Two electrons in a cavity of radius 25: a lower bound from the local energy, built term by term

Electrons 1 and 2 move around a fixed centre. Their distances from it are a and b, and from each other u, and ∇ acts on the coordinates of both. A hard wall confines them to a ≤ 25 and b ≤ 25. E is the ground-state energy. In atomic units
  H = −∇²/2 + V, with V = 1/u.
A large variational calculation gives E ≈ 0.0633457 (computed). The task is to prove a lower bound without a basis set.

Use Hylleraas's coordinates s = a + b, t = a − b and u. Let p = ab, and let c = (a² + b² − u²)/(2ab) be the cosine of the angle at the centre. So V = 1/u, and the configurations are |t| ≤ u ≤ s, with a ≤ 25 and b ≤ 25. The lowest state is unique and has no nodes, so it is a function of s, t and u that is even in t. With Δ = ∇²,
  |∇s|² = 2, |∇t|² = 2, |∇u|² = 2, ∇s·∇t = 0, ∇s·∇u = s(1 − c)/u, ∇t·∇u = t(1 + c)/u, Δs = 2s/p, Δt = −2t/p, Δu = 4/u.

The local energy of φ = exp(−S) is
  W = Hφ/φ = V + ΔS/2 − |∇S|²/2.
For any state ψ of this form, integration by parts gives ⟨ψ|H − W|ψ⟩ = ∫|∇ψ − ψ∇φ/φ|²/2 ≥ 0, so E ≥ inf W (Barta's inequality). Here S must be finite inside the region. It may have cusps, but no kink across a surface, which would add a delta function to W. W is concave in the coefficients of S, so optimizing them is a convex problem with one constraint for each configuration, and only a few constraints are active. Adding a multiple of f to S changes W at the rate Δf/2 − ∇S·∇f. It can raise the best bound by at most its coefficient times the sum of these rates, weighted by the active constraints' Lagrange multipliers. Limits are for ε → 0⁺. Where W diverges, the constraint is that its leading coefficient is not negative, and the rates are those of that coefficient. The rates use the printed coefficients. Multipliers and optimized values are only computed. The multipliers add up to 1, apart from those where W diverges, and negligible ones are left out. “Proved” means that W ≥ the bound, with its denominators cleared, was verified rigorously for all configurations by Bernstein subdivision. Proved bounds are rounded down, and the gaps and their percentages come from the bounds and E as printed.

Start with S = αu + β(ln(625 − a²) + ln(625 − b²)), for which
  W = (2α + 1)/u − α² − 3β/(625 − a²) − 2βa²/(625 − a²)² − 3β/(625 − b²) − 2βb²/(625 − b²)² − (−βa/(625 − a²) − βb/(625 − b²))² − (βb/(625 − b²) − βa/(625 − a²))² − αs(1 − c)(−βa/(625 − a²) − βb/(625 − b²))/u − αt(1 + c)(βb/(625 − b²) − βa/(625 − a²))/u.
With β = −1 and α = −0.04, E ≥ 0.05 is proved, which leaves a gap of 0.013 to the computed E.
At the optimum, the active constraints are:
  (1) s = 30, t = 0, u = 30 (in line on opposite sides of the centre): W = −α² + 3αβ/20 − 9β²/1600 + α/15 − 33β/1600 + 1/30, multiplier 1
  (2) s = 45 − ε, t = 5, u = 5 (electron 1 at the wall, in line on the same side of the centre): ε²W → −2β² − 2β, multiplier 0.0078
Constraint (1) lies on s = u, t = 0, where
  W = (2α + 1)/u − 24β/(2500 − u²) − 16βu²/(2500 − u²)² − (α − 4βu/(2500 − u²))².

Each new term comes from a scan of simple ones, with constants sized from the variational wave function. Every candidate in turn is added, with all the coefficients roughly optimized, and one is picked by how much of the gap it closes, with a penalty for a long Δf. The other candidates shown are sampled afterwards, favouring those that gain, but leaving out any that beat it or nearly tie. Pairs of the candidates shown are tried too, though some may be skipped. A pair is kept only if it looks clearly better than those tried that include the term picked and have no tiny coefficient. The search also tries dropping a term that it added earlier, or changing any constant in it. These tries are reported only when they are adopted.

Round 1. About 100 candidates are tried for a term γf, including these:
  f = u/(100 + s)², Δf = 4/(u(100 + s)²) − 4s(1 − c)/(u(100 + s)³) − 4su/(p(100 + s)³) + 12u/(100 + s)⁴. It makes εW → −4γ/231525 at s = 5 + ε, t = 5, u = 5, so γ ≤ 0.
  f = a³ + b³, Δf = 12s.
  f = u²/s, Δf = 4(2 + c)/s + 4u²/s³ − 2u²/(sp). It makes εW → −2γ at s = 5 + ε, t = 5, u = 5, so γ ≤ 0.
  f = t²u/(100 + s)², Δf = 4t²(2 + c)/(u(100 + s)²) + 4u/(100 + s)² − 4t²u/(p(100 + s)²) + 4st²(c − 1)/(u(100 + s)³) − 4st²u/(p(100 + s)³) + 12t²u/(100 + s)⁴. It makes εW → −88γ/9261 at s = 5 + ε, t = 5, u = 5, so γ ≤ 0.
With all the coefficients optimized again:
  f | rates at (1), (2) | weighted sum | best γ | bound
  u/(100 + s)² | −0.0000031, 0 | −0.0000031 | −2600 | 0.0564
  a³ + b³ | 130, 0 | 130 | 0.000077 | 0.0581
  u²/s | −0.07, 0 | −0.07 | −0.060 | 0.0531
  t²u/(100 + s)² | 0.0036, 0 | 0.0036 | no gain (meaning under about 1% of what is left to gain)
Keep a³ + b³, so that S = αu + β(ln(625 − a²) + ln(625 − b²)) + γ(a³ + b³).
With γ = 0.00008, β = −0.84 and α = −0.085, E ≥ 0.0579 is proved, which leaves a gap of 0.0054.
At the optimum, the active constraints are:
  (1) s = 28, t = 2, u = 28 (in line on opposite sides of the centre): multiplier 0.72
  (2) s = 44.7, t = 0, u = 23.3 (63° apart as seen from the centre): multiplier 0.14
  (3) s = 28, t = 3, u = 28 (in line on opposite sides of the centre): multiplier 0.14
Constraint (2) lies on t = 0, where
  W = −α²(s² − u²)/s² + (2α + 1)/u + 6γs − 24β/(2500 − s²) − 16βs²/(2500 − s²)² − (αu/s + 0.75γs² − 4βs/(2500 − s²))².

Round 2. About 100 candidates are tried for a term δf, including these:
  f = s²u, Δf = 4s²(2 − c)/u + 4u + 4s²u/p. It makes εW → 100δ at s = 5 + ε, t = 5, u = 5, so on its own it needs δ ≥ 0.
  f = t⁴/(100 + s)³, Δf = 24t²/(100 + s)³ − 8t⁴/(p(100 + s)³) − 6st⁴/(p(100 + s)⁴) + 24t⁴/(100 + s)⁵. It makes εW → −58δ/64827 at s = 5 + ε, t = 5, u = 5, so δ ≤ 0.
  f = ln(10 + u), Δf = 4/(u(10 + u)) − 2/(10 + u)².
  f = su²/(3000 + s² + t²). It makes εW → δ/61 at s = 5 + ε, t = 5, u = 5, so on its own it needs δ ≥ 0.
  f = a⁴ + b⁴, Δf = 20a² + 20b².
  f = t²/(100 + s)², Δf = 4/(100 + s)² − 4t²/(p(100 + s)²) − 4st²/(p(100 + s)³) + 12t²/(100 + s)⁴. It makes εW → −88δ/46305 at s = 5 + ε, t = 5, u = 5, so δ ≤ 0.
  f = (s² + t²)², Δf = 64(s² + t²).
With all the coefficients optimized again:
  f | rates at (1), (2), (3) | weighted sum | best δ | bound
  s²u | 370, −1600, 360 | 93 | 0.0000085 | 0.0584
  t⁴/(100 + s)³ | 0.000022, 0, 0.000048 | 0.000023 | no gain
  ln(10 + u) | 0.00025, −0.0063, 0.00020 | −0.00067 | −3.0 | 0.0602
  su²/(3000 + s² + t²) | 0.051, −0.075, 0.050 | 0.033 | 0.072 | 0.0600
  a⁴ + b⁴ | 3480, −23500, 3390 | −310 | −0.0000021 | 0.0588
  t²/(100 + s)² | 0.00011, 0.000096, 0.00010 | 0.00011 | no gain
  (s² + t²)² | 22000, −200000, 22000 | −9100 | −0.000000076 | 0.0585
Some of their pairs, including the one that looked best, as δf + ηg:
  f | g | best δ, η | bound
  su²/(3000 + s² + t²) | (s² + t²)² | 0.11, −0.00000025 | 0.0621
  ln(10 + u) | (s² + t²)² | −3.6, −0.000000085 | 0.0611
  a⁴ + b⁴ | (s² + t²)² | −0.0000018, −0.000000052 | 0.0591
  s²u | a⁴ + b⁴ | 0.0000091, −0.0000014 | 0.0591
Keep su²/(3000 + s² + t²) and (s² + t²)², so that S = αu + β(ln(625 − a²) + ln(625 − b²)) + γ(a³ + b³) + δsu²/(3000 + s² + t²) + η(s² + t²)².
With η = −0.00000025, δ = 0.11, γ = 0.000112, β = −0.998 and α = −0.1536, E ≥ 0.06209 is proved, which leaves a gap of 0.0013.
At the optimum, the active constraints are:
  (1) s = 20, t = 0, u = 20 (in line on opposite sides of the centre): multiplier 0.49996
  (2) s = 34.1, t = 8.4, u = 34.1 (in line on opposite sides of the centre): multiplier 0.5
  (3) s = 49.8, t = 0, u = 3 (7° apart as seen from the centre): multiplier 0.00004

Round 3. About 90 candidates are tried for a term ζf, including these:
  f = u³/(10 + s)², Δf = 24u/(10 + s)² − 12su(1 − c)/(10 + s)³ − 4su³/(p(10 + s)³) + 12u³/(10 + s)⁴.
  f = ln(300 + s²), Δf = 4/(300 + s²) + 4s²/(p(300 + s²)) − 8s²/(300 + s²)².
  f = u/(30 + s)², Δf = 4/(u(30 + s)²) − 4s(1 − c)/(u(30 + s)³) − 4su/(p(30 + s)³) + 12u/(30 + s)⁴.
  f = t²/(s + u), Δf = 4/(s + u) − 4t²/(p(s + u)) − 4t²(2 + c)/(u(s + u)²) − 2st²/(p(s + u)²) + 4st²(1 − c)/(u(s + u)³) + 8t²/(s + u)³.
With all the coefficients optimized again:
  f | rates at (1), (2), (3) | weighted sum | best ζ | bound
  u³/(10 + s)² | 0.11, −0.23, 0.0082 | −0.060 | −0.0051 | 0.06228
  ln(300 + s²) | 0.017, −0.0073, −0.72 | 0.0048 | 0.074 | 0.06237
  u/(30 + s)² | −0.000028, −0.000017, 0.00020 | −0.000022 | −18 | 0.06240
  t²/(s + u) | 0.05, −0.034, 0.038 | 0.0080 | no gain
Keep u/(30 + s)², so that S = αu + β(ln(625 − a²) + ln(625 − b²)) + γ(a³ + b³) + δsu²/(3000 + s² + t²) + η(s² + t²)² + ζu/(30 + s)².
With ζ = −20, η = −0.0000002, δ = 0.104, γ = 0.000105, β = −0.993 and α = −0.1503, E ≥ 0.06236 is proved, which leaves a gap of 0.00099.
At the optimum, the active constraints are:
  (1) s = 31.1, t = 7.3, u = 25.9 (111° apart as seen from the centre): multiplier 0.7093
  (2) s = 20.3, t = 0, u = 20 (160° apart as seen from the centre): multiplier 0.15
  (3) s = 40.4, t = 0, u = 40.4 (in line on opposite sides of the centre): multiplier 0.14
  (4) s = 49.4, t = 0, u = 6.5 (15° apart as seen from the centre): multiplier 0.0007

Round 4. About 90 candidates are tried for a term κf, including these:
  f = t⁴/(30 + s)⁴, Δf = 24t²/(30 + s)⁴ − 8t⁴/(p(30 + s)⁴) − 8st⁴/(p(30 + s)⁵) + 40t⁴/(30 + s)⁶.
  f = ln(10 + u).
  f = t²u/(100 + s)².
  f = ln(3000 + s² + t²), Δf = 16(4500 + s² + t²)/(3000 + s² + t²)².
  f = u³/(30 + s)³, Δf = 24u/(30 + s)³ − 18su(1 − c)/(30 + s)⁴ − 6su³/(p(30 + s)⁴) + 24u³/(30 + s)⁵.
With all the coefficients optimized again:
  f | rates at (1), (2), (3), (4) | weighted sum | best κ | bound
  t⁴/(30 + s)⁴ | 0.000029, 0, 0, 0 | 0.000021 | 2.2 | 0.06244
  ln(10 + u) | −0.00023, 0.0059, −0.0072, −0.022 | −0.00030 | −1.8 | 0.06258
  t²u/(100 + s)² | −0.00047, 0.0028, 0.0041, 0.00058 | 0.00066 | 0.076 | 0.06242
  ln(3000 + s² + t²) | −0.000073, 0.0046, −0.0045, −0.12 | −0.000076 | no gain
  u³/(30 + s)³ | 0.00045, 0.00098, −0.0025, 0.00014 | 0.00012 | 0.79 | 0.06247
Keep ln(10 + u), so that S = αu + β(ln(625 − a²) + ln(625 − b²)) + γ(a³ + b³) + δsu²/(3000 + s² + t²) + η(s² + t²)² + ζu/(30 + s)² + κ ln(10 + u).
With κ = −2, ζ = −55, η = −0.00000015, δ = 0.038, γ = 0.000095, β = −0.988 and α = −0.06, E ≥ 0.06256 is proved, which leaves a gap of 0.00079.
At the optimum, the active constraints are:
  (1) s = 24.5, t = 0, u = 21 (118° apart as seen from the centre): multiplier 0.438
  (2) s = 34.3, t = 8.4, u = 34.3 (in line on opposite sides of the centre): multiplier 0.38
  (3) s = 35.4, t = 0.1, u = 27.4 (101° apart as seen from the centre): multiplier 0.18
  (4) s = 48.8, t = 0, u = 7.7 (18° apart as seen from the centre): multiplier 0.002

Round 5. About 60 candidates are tried for a term νf, including these:
  f = ln(300 + s² + t²), Δf = 16(450 + s² + t²)/(300 + s² + t²)².
  f = t²u/(100 + s)².
  f = s²u.
  f = u/(10 + s)², Δf = 4/(u(10 + s)²) − 4s(1 − c)/(u(10 + s)³) − 4su/(p(10 + s)³) + 12u/(10 + s)⁴.
  f = t²/(10 + u), Δf = 4/(10 + u) − 4t²/(p(10 + u)) − 4t²(2 + c)/(u(10 + u)²) + 4t²/(10 + u)³.
  f = ln(3000 + s²), Δf = 4/(3000 + s²) + 4s²/(p(3000 + s²)) − 8s²/(3000 + s²)².
With all the coefficients optimized again:
  f | rates at (1), (2), (3), (4) | weighted sum | best ν | bound
  ln(300 + s² + t²) | 0.0116, −0.00933, −0.00384, −0.121 | 0.00060 | 0.17 | 0.06266
  t²u/(100 + s)² | 0.0027, −0.0061, 0.0030, 0.00070 | −0.00059 | −0.069 | 0.06260
  s²u | 430, −400, −21, −2300 | 28 | 0.0000048 | 0.06265
  u/(10 + s)² | −0.000029, 0.000016, 0.000061, 0.00027 | 0.0000049 | 2.4 | 0.06259
  t²/(10 + u) | 0.065, −0.056, 0.053, 0.11 | 0.017 | 0.011 | 0.06273
  ln(3000 + s²) | 0.00289, −0.00226, −0.00139, −0.0602 | 0.000036 | no gain
Keep t²/(10 + u), so that S = αu + β(ln(625 − a²) + ln(625 − b²)) + γ(a³ + b³) + δsu²/(3000 + s² + t²) + η(s² + t²)² + ζu/(30 + s)² + κ ln(10 + u) + νt²/(10 + u).
With ν = 0.011, κ = −2.2, ζ = −70, η = −0.00000008, δ = 0.03, γ = 0.000079, β = −0.982 and α = −0.047, E ≥ 0.06269 is proved, which leaves a gap of 0.00066.

In all, S = −0.047u − 0.982(ln(625 − a²) + ln(625 − b²)) + 0.000079(a³ + b³) + 0.03su²/(3000 + s² + t²) − 0.00000008(s² + t²)² − 70u/(30 + s)² − 2.2 ln(10 + u) + 0.011t²/(10 + u)
gives E ≥ 0.06269. The gap is 4.9% of the first one. Optimized, all the terms give 0.06273, and leaving out one that was added earlier would give:
  without a³ + b³: 0.0603
  without su²/(3000 + s² + t²): 0.06260
  without (s² + t²)²: 0.06237
  without u/(30 + s)²: 0.06221
  without ln(10 + u): 0.06241